Contact forces on a line: energy bounds for AAAABB with masses 2 : 1

Particles on a continuous line, at zero total momentum, have H = Σpᵢ²/2mᵢ − Σgᵢⱼ δ(xᵢ − xⱼ), with ħ = 1, masses m_A = 2 and m_B = 1, and couplings g_AA = 1, g_AB = 4 and g_BB = 2. Like particles are bosons. Bound the bottom E of the spectrum of AAAABB, and test its stability.

Bounds given as decimals are rounded outwards (lower ones down, upper ones up), and decimal values of ε down. Percentages come from the printed numbers.

Pairs. If the kinetic energy is shared out as Σaᵢⱼpᵢⱼ², with pᵢⱼ conjugate to xᵢ − xⱼ, each attractive pair contributes at least −g²/4a. With μ the reduced mass, the naive a = 1/(10μ) drops the pairs' overall motion, and Hall and Post's a = (mᵢ + mⱼ)/(2μΣm) does not. Their optimized version also mixes spectators' momenta into each pᵢⱼ (particles are numbered alphabetically). Percentages are gaps to the best upper bound, relative to its size.
The attractive pairs AA, AB and BB get a = (1/10, 3/20, 1/5) and E ≥ 6 × (−5/2) + 8 × (−80/3) − 5 = −700/3 (145%), or a = (1/5, 9/40, 1/5) and E ≥ 6 × (−5/4) + 8 × (−160/9) − 5 = −2785/18 (63%). With p₁₂ = (p₁ − p₂)/2, p₁₅ = (p₁ − p₅)/2 + (1/16)p₆ and p₅₆ = (p₅ − p₆)/2, the shares can be a = (0.084710, 0.33057, 0.16322), rounded down, and E ≥ −120.64 (27%).

Orderings. Cut space into the orderings of the particles, and split each contact's g into shares y and y′ for the two orderings that meet there. In one ordering, give the particles numbers u that step up by y from left to right. Completing the squares |∂ᵢΨ + 2mᵢuᵢΨ|², with Σmu shifted to 0, absorbs those shares and leaves the energy ε = −2[Σmu² − (Σmu)²/Σm], so E ≥ min ε. One choice is y = g/2. Another is Barta's, 2mᵢuᵢ = −∂ᵢ ln ψ for ψ = exp(−Σκᵢⱼ|xᵢ − xⱼ|) with κ = μg, and then ε is ψ's local energy. Mirror images are counted together.
Here κ = 1 (AA), 8/3 (AB) and 1 (BB).
ordering | ε for y = g/2 | 2mu from ψ | its ε
AAAABB | −199/5 | −25/3, −19/3, −13/3, −7/3, 29/3, 35/3 | −1334/9
AAABAB | −576/5 | −25/3, −19/3, −13/3, 13/3, 3, 35/3 | −1006/9
AAABBA | −511/5 | −25/3, −19/3, −13/3, 13/3, 19/3, 25/3 | −710/9
AABAAB | −2369/20 | −25/3, −19/3, −1, 1, 3, 35/3 | −886/9
AABABA | −1044/5 | −25/3, −19/3, −1, 1, 19/3, 25/3 | −590/9
AABBAA | −123 | −25/3, −19/3, −1, 1, 19/3, 25/3 | −502/9
ABAAAB | −459/5 | −25/3, −19/3, −1, 1, 3, 35/3 | −974/9
ABAABA | −661/4 | −25/3, −19/3, −1, 1, 19/3, 25/3 | −226/3
BAAAAB | −141/4 | −35/3, −3, −1, 1, 3, 35/3 | −1270/9
Halving is limited by AABABA, where u = (0, 1/2, 5/2, 9/2, 13/2, 17/2) and E ≥ −2[234 − 36²/10] = −1044/5 (119%). Barta's choice is limited by AAAABB, and gives E ≥ −1334/9 (56%).

Best shares. Maximizing min ε, with y + y′ ≥ g at each contact, is a convex problem, whose solution is rounded here. The last column compares its multipliers with the orderings' probabilities in the best one-term trial state, each rounded so that they add up to 1.
ordering | y | ε | probability
AAAABB | 0.5, 0.5, 0.5, 4.08, 1 | −96.91 | 0.129 / 0.099
AAABAB | 0.5, 0.5, 2.64, −0.08, 3.59 | −97.00 | 0.137 / 0.126
AAABBA | 0.5, 0.5, 2.93, 1, 0.41 | −96.96 | 0.112 / 0.127
AABAAB | 0.5, 1.27, 1.36, 0.5, 3.79 | −96.85 | 0.144 / 0.140
AABABA | 0.5, 1.48, 1.07, 2.31, 0.21 | −96.75 | 0.121 / 0.142
AABBAA | 0.5, 1.69, 1, 1.69, 0.5 | −97.26 | 0.055 / 0.066
ABAAAB | −0.04, 2.73, 0.5, 0.5, 3.91 | −97.06 | 0.152 / 0.150
ABAABA | 0.09, 2.52, 0.5, 2.52, 0.09 | −96.63 | 0.065 / 0.076
BAAAAB | 4.04, 0.5, 0.5, 0.5, 4.04 | −96.78 | 0.085 / 0.074
So E ≥ −97.26, and with six decimals in y, E ≥ −96.91 (1.8%, 0.1 s).

Upper bounds. The state exp(−Σ c × gap between neighbours) is continuous if each rate c depends only on the two groups that the gap separates, and an ordering then has weight Π1/c, as does its mirror image.
Barta's ψ has c = 25/3 (A|AAABB), 35/3 (B|AAAAB), 44/3 (AA|AABB), 44/3 (AB|AAAB), 64/3 (BB|AAAA), 19 (AAA|ABB) and 47/3 (AAB|AAB), and the weighted mean of its ε gives E ≤ −91.89. Rates (9.9, 10, 16, 15, 19, 19, 17) give −94.65, and a sum of six such terms gives −95.19 (6.9 s).

Result. The same method bounds the fragments, whose energies are the break-up thresholds. For the whole cluster, −96.91 ≤ E ≤ −95.19. The thresholds obey E(AAABB) ≥ −62.54, E(AAAAB) ≥ −43.14, E(AABB) + E(AA) ≥ −35.62 and E(AAAB) + E(AB) ≥ −31.95, and the rest are no lower than the last, so AAAABB is stable by at least 32.